Young-diagram inequalities for an SU(4) strip with four sites, one triangle and one pentagon per cell

For each n ∈ ℤ, the sites aₙ, bₙ, cₙ and dₙ have four states (colours), P swaps two sites, and

H = Σₙ [3 [P(aₙ, bₙ) + P(bₙ, cₙ) + P(aₙ, cₙ)] + 2 [P(bₙ, dₙ) + P(dₙ, bₙ₊₁) + P(cₙ, aₙ₊₁)]].

Bound the ground-state energy per cell, e, in exact rationals.

Bounds and percentage ranges are rounded outwards (lower ends down, upper ends up), but values after ≈ are rounded to the nearest. The gap and percentages come from the printed bounds.

Averaged over n, let x = ⟨P(aₙ, bₙ) + P(bₙ, cₙ)⟩/2, y = ⟨P(aₙ, cₙ)⟩, z = ⟨P(bₙ, dₙ) + P(dₙ, bₙ₊₁)⟩/2 and u = ⟨P(cₙ, aₙ₊₁)⟩, so that e = 6x + 3y + 4z + 2u. A block here is two groups of sites, with one coupling inside each and one between them. The sum P(A) of all swaps in a group equals Σ(column − row) over the boxes of its Young diagram, which has at most four rows and is written by row lengths. The swaps across are P(A; B) = P(A ∪ B) − P(A) − P(B), and α⊗β → γ gives the diagrams of A, B and A ∪ B. A block's lowest level, averaged over its images under the lattice's symmetries, is a linear inequality on the means, and a linear program combines these.

Single bonds give x ≥ −1, y ≥ −1, z ≥ −1 and u ≥ −1, so e ≥ −6 − 3 − 4 − 2 = −15. Such blocks of three or four gain nothing in x, y, z and u alone.

Blocks of five sites:
- P(d₁, a₂, c₂, d₂; b₂) is least for [211]⊗[1] → [2111], at −5 + 2 = −3, so x + z ≥ −3/2 (the last optimum had −2).
Then e = 2x + 4(x + z) + 3y + 2u ≥ −2 − 6 − 3 − 2 = −13. An optimal point is x = −1, y = −1, z = −1/2, u = −1. Such blocks of six gain nothing in x, y, z and u alone.

Bring in the uncoupled p = ⟨P(bₙ, aₙ₊₁) + P(cₙ, bₙ₊₁)⟩/2, which must cancel in the end:
- P(c₁, d₁, a₂, c₂, d₂; b₂) is least for [221]⊗[1] → [2211], at −5 + 2 = −3, tied with [311]⊗[1] → [3111], so 2x + 2z + p ≥ −3.
- 2P(b₁, a₂; c₁) − P(b₁, a₂) is least for [11]⊗[1] → [111], at 2(−3 + 1) − (−1) = −3, tied with [2]⊗[1] → [21], so 2x + 2u − p ≥ −3.
Then e = 2(x + z) + (2x + 2z + p) + (2x + 2u − p) + 3y ≥ −3 − 3 − 3 − 3 = −12. An optimal point is x = −1, y = −1, z = −1/2, u = −1/2, p = 0.

Bring in the uncoupled q = ⟨P(aₙ, aₙ₊₁) + P(cₙ, cₙ₊₁)⟩/2, which must cancel in the end:
- 3P(a₁, b₁, a₂; c₁) − P(a₁, b₁, a₂) is least for [111]⊗[1] → [1111], at 3(−6 + 3) − (−3) = −6, tied with [21]⊗[1] → [211] and [3]⊗[1] → [31], so 2x + 3y + 3u − p − q ≥ −6.
- P(a₁, b₁, b₂, c₂; c₁, a₂) is least for [211]⊗[2] → [2211], at −5 + 2 − 1 = −4, tied with [22]⊗[11] → [2211], [22]⊗[2] → [222] and [31]⊗[11] → [3111], so x + y + p + q ≥ −2.
Then e = (2/3)(2x + 3y + 3u − p − q) + (2/3)(x + y + p + q) + 4(x + z) + (1/3)y ≥ −4 − 4/3 − 6 − 1/3 = −35/3 ≈ −11.6667. An optimal point is x = −1/2, y = −1, z = −1, u = −5/6, p = 1/6, q = −2/3.

All two-group blocks of up to six among seven consecutive sites (ordered a₁, b₁, c₁, d₁, a₂, …), with 15 unknowns, give e ≥ −81/7 ≈ −11.5714 from 7 inequalities, a separate certificate that is not printed. The uncoupled p and q were picked with hindsight, by trying subsets of the means in this program's certificate.

From above, take products of antisymmetrized blocks. A swap is −1 inside one, and between blocks its mean is the chance of equal colours. Periods of 1, 2 and 3 cells were searched.
- Single sites, repeated every cell: give colour 1 to a₁, d₁, colour 2 to b₁ and colour 3 to c₁. Then x = 0, y = 0, z = 0 and u = 0, so e ≤ 0.
- Pairs, repeated every two cells: antisymmetrize a₁c₁ in colours {1, 2}, b₁d₁ in colours {3, 4}, a₂c₂ in colours {3, 4} and b₂d₂ in colours {1, 2}. Then x = 0, y = −1, z = (−2×1 + 2×0)/4 = −1/2 and u = 0, so e ≤ −5.
- Up to four sites, repeated every cell: antisymmetrize a₁b₁c₁d₁ in a singlet. Then x = −1, y = −1, z = (−1 + 1/4)/2 = −3/8 and u = 1/4, so e ≤ −10.

Numerically, weighted clusters of 8 sites certify e ≥ −10.952 (0.7 s for the best cluster tried), and a matrix-product state of bond dimension 32 certifies e ≤ −10.669 (10 s). The gap between the rational bounds −81/7 (from all two-group blocks) and −10 is 1.57, about 11% of the best upper bound's depth below the infinite-temperature energy of 3.75. By the numerical bounds, the rational lower bound's own error is 39 to 58% of that gap.

The matrix-product state has x = −0.9145, y = −0.9531, z = −0.5266, u = −0.1084, p = 0.2909 and q = 0.1868 (uncertified). Its excess over −35/3, which includes its own error, is the sum of each inequality's slack times its multiplier:

inequality | slack | multiplier | product
2x + 3y + 3u − p − q ≥ −6 | 0.5088 | 2/3 | 0.3392
x + y + p + q ≥ −2 | 0.6101 | 2/3 | 0.4067
x + z ≥ −3/2 | 0.0589 | 4 | 0.2356
y ≥ −1 | 0.0469 | 1/3 | 0.0156

These products, from the rounded means, add up to 0.9971.

With coupling J on the z and u bonds, e = 6x + 3y + 2Jz + Ju. Leaving out the uncoupled pairs, the inequalities above give:

J | optimal x, y, z, u | e ≥
0 to 3 | −1, −1, −1/2, −1 | −9 − 2J
3 to 12 | −1/2, −1, −1, −1 | −6 − 3J